A particle in an octomino

A B C · ·
D E F G H

A to H are unit squares. Bound the lowest eigenvalue λ of the continuum −∇² in the lettered region, with ψ = 0 on its walls. How much does λ rise when one square is removed?

Bounds, including those on each rise, are rounded outwards (lower ones down, upper ones up). Gaps and rises come from the printed bounds.

Enlarging the region lowers λ, so the enclosing 5×2 box gives λ ≥ π²(1/25 + 1/4) ≥ 2.862. Rounding it into a disc of the same area 8 also lowers it (Faber–Krahn), so λ ≥ 2.4048²π/8 ≥ 2.271. Along a wall-to-wall chord of length ℓ, the kinetic energy is at least π²/ℓ² per unit probability. Summed over the axis-parallel chords through a point, 1/ℓ² is 1/25 + 1/4 = 29/100 in D, E and F; 1/9 + 1/4 = 13/36 in A, B and C; 1/25 + 1 = 26/25 in G and H. So λ ≥ 29π²/100 ≥ 2.862.

The inscribed 3×2 rectangle ABCDEF gives λ ≤ 13π²/36 ≤ 3.565. A better trial state mixes the normalized ground states of two rectangles, each extended by zero: u₁ on ABCDEF (3×2, level 3.565) and u₂ on DEFGH (5×1, level 10.27). Where they overlap, (∫uᵢuⱼ, ∫∇uᵢ·∇uⱼ) is (0.439, 1.26) for u₁u₂. These are rounded to the safe side, and ψ = 25u₁ + u₂ has ∫ψ² ≥ 647.95 and ∫|∇ψ|² ≤ 2301.395, so λ ≤ 3.552.

Hersch's method gives each shared edge its own number p, and adds p∫ψ² over that edge to the energy on one side and −p∫ψ² on the other, which changes nothing in total. Each square then separates into intervals with these Robin coefficients at their ends (∞ at walls), and λ is at least the lowest square's level. The table gives each interval's two coefficients and its ground state, with rounded constants and coordinates measured within the square, and adds up the exact levels, each rounded down.

square | x ends: ground state | y ends: ground state | level ≥
A | (∞, −0.64): sin(1.00x) | (−0.01, ∞): sin(1.56(1−y)) | 1.005 + 2.447 = 3.452
B | (0.64, 0.44): cos(0.991x − 0.57) | (0.01, ∞): sin(1.58(1−y)) | 0.982 + 2.487 = 3.469
C | (−0.44, ∞): sin(1.23(1−x)) | (−0.24, ∞): sin(1.40(1−y)) | 1.503 + 1.963 = 3.466
D | (∞, −0.65): sin(0.990x) | (∞, 0.01): sin(1.58y) | 0.979 + 2.487 = 3.466
E | (0.65, 0.46): cos(1.00x − 0.57) | (∞, −0.01): sin(1.56y) | 1.008 + 2.447 = 3.455
F | (−0.46, 2.53): sin(0.727(1−x) + 0.28) | (∞, 0.24): sin(1.71y) | 0.528 + 2.924 = 3.452
G | (−2.53, 2.56): sinh(2.53(1−x) + 2.6) | (∞, ∞): sin(πy) | −6.400 + 9.869 = 3.469
H | (−2.56, ∞): sinh(2.53(1−x)) | (∞, ∞): sin(πy) | −6.389 + 9.869 = 3.480

Hence λ ≥ 3.452, set by A and F. Subdividing tightens this. Each row below uses the optimal p on its grid for the lower bound, and Rayleigh–Ritz with piecewise biquadratic functions for the upper one. Graded parts grow as 1:3:5:… from both ends.

parts per side | numbers p | functions | lower | upper | gap/upper | time
1 | 9 | 19 | 3.461 | 3.528 | 1.9% | 5 ms
2 equal | 50 | 101 | 3.475 | 3.503 | 0.80% | 9 ms
4 equal | 228 | 457 | 3.486 | 3.500 | 0.40% | 20 ms
8 equal | 968 | 1937 | 3.4928 | 3.4984 | 0.16% | 60 ms
8 graded | 968 | 1937 | 3.4952 | 3.4979 | 0.077% | 70 ms
16 graded | 3984 | 7969 | 3.49698 | 3.49774 | 0.022% | 0.4 s

The certificate's 3.452 closes 93% of the gap between the chords' 2.862 and the upper bound 3.49774.

Removing a square can only raise λ. The same method encloses the new level, here for six of the squares, favouring the well-occupied ones, beside the (uncertified) probability that each held before. Rises are measured from [3.49698, 3.49774].

removed | probability | lower | upper | rise
A | 9.0% | 4.493 | 4.502 | 28% to 29%
B | 29% | 7.973 | 8.006 | 127% to 129%
C | 11% | 4.694 | 4.700 | 34% to 35%
E | 30% | 8.428 | 8.469 | 140% to 143%
F, which cuts off GH | 12% | 4.697 | 4.702 | 34% to 35%
H | <0.1% | 3.496 | 3.499 | at most 0.058%